Three proposed lower bounds for masses 9, 1 and 1 and charges −1, −1/2 and 3/2

In the 3D continuum (ħ = 1), three particles with masses 9, 1 and 1 and charges −1, −1/2 and 3/2 have
H = p₁²/18 + p₂²/2 + p₃²/2 + 1/(2r₁₂) − 3/(2r₁₃) − 3/(4r₂₃).
E is the bottom of the spectrum at zero total momentum, with no exchange symmetry imposed.
Test these claims.
(a) p₃² = (p₁ + p₂)² ≤ 2p₁² + 2p₂² decouples the particles, with masses 9/19 and 1/3. Dropping the repulsion, E ≥ −(9/19)·(3/2)²/2 − (1/3)·(3/4)²/2.
(b) With reduced masses the bare state is exp(−1.35r₁₃ − 3r₂₃/8), where ⟨r₁₂⟩ ≤ 4.193. Bazley's projection gives E ≥ −1.153125 + min((1/2)/4.193, 27/256).
(c) Give each attracted particle half of p₃²/2, for reduced masses 18/11 and 2/3, and drop the repulsion: E ≥ −(18/11)·(3/2)²/2 − (2/3)·(3/4)²/2.

Final and intermediate bounds are rounded outwards (lower ones down, upper ones up) unless marked otherwise, with their coefficients rounded in the safe direction and the masses around a fixed centre up. Gaps come from the printed bounds.

1. A trial state. Any state's mean energy bounds E from above. Put r₁₂ = x + y, r₁₃ = x + z, r₂₃ = y + z, with volume r₁₂r₁₃r₂₃ dx dy dz. For the weight exp(−αx − βy − γz), let Π = αβγ. In units of 1/Π³, the overlap (the integral of 1) is 2(α + β + γ)(αβ + αγ + βγ) − 4Π, and the integral of 1/r₁₂ is 2α²β² + (α + β + γ)Π. By parts, ψ = e^(−F) has ⟨p²⟩ = ⟨∇²F⟩/2. Take ψ = exp(−r₁₂/2 − 7r₁₃ − r₂₃/2).
ψ² has (α, β, γ) = (15, 2, 15), Π = 450 and overlap 2·32·285 − 4·450 = 16440. 1/r₁₂ gives 2·30² + 14400 = 16200, 1/r₁₃ gives 2·225² + 14400 = 115650 and 1/r₂₃ gives 2·30² + 14400 = 16200.
Then p₁² gives (1/2)·16200 + 7·115650 = 817650, p₂² gives (1/2)·16200 + (1/2)·16200 = 16200 and p₃² gives 7·115650 + (1/2)·16200 = 817650. The kinetic energy is (1/18)·817650 + (1/2)·16200 + (1/2)·817650 = 462350 and the net attraction is −(1/2)·16200 + (3/2)·115650 + (3/4)·16200 = 177525.
Multiplying the exponents by λ gives ⟨H⟩ ≤ 28.1235λ² − 10.7983λ. At λ ≈ 0.1920, E ≤ −10.7983²/(4·28.1235) ≤ −1.0365.

2. A bound that holds. Since p₃² = (p₁ + p₂)² = 0.4p₁² − 2p₂²/3 + (5/3)(0.6p₁ + p₂)², the kinetic energy is at least that of masses 1.96 and 3 around a fixed centre. Without 1/(2r₁₂) the ground state is exp(−2.94r₁₃ − 9r₂₃/4), at −2.205 − 27/32 = −3.04875, and the next level is 81/128 higher. The bare ground state has ⟨r₁₂⟩ = 3/5.88 + 3/(9/2) − (3·2.94² + 7·2.94·(9/4) + 3·(9/4)²)/(2·5.19³) ≤ 0.8642, so by Cauchy–Schwarz 1/(2r₁₂) is at least (1/2)/0.8642 times its projector. That lifts this one state and leaves the next level where it is.
E ≥ −3.04875 + min((1/2)/0.8642, 81/128) ≥ −2.4702.

3. The claims.
(a) comes to −0.6267 (rounded down), and is false: the trial state lies at least 0.4098 below it. That raises the kinetic energy, where a lower bound has to lower it.
(b) comes to about −1.0477, which the bounds here don't decide. The argument fails. That state isn't an eigenfunction without repulsion. The term p₁·p₂ takes both signs, and a correlated state can make it negative.
(c) comes to −2.0285 (rounded down), and is sound. The two atoms don't commute, but a sum of operators is at least the sum of their minima.

Result: −2.0285 ≤ E ≤ −1.0365. Relative to the trial state's total binding, 1.0365, the gaps are 138% (Bazley) and 95.7% (claim (c)).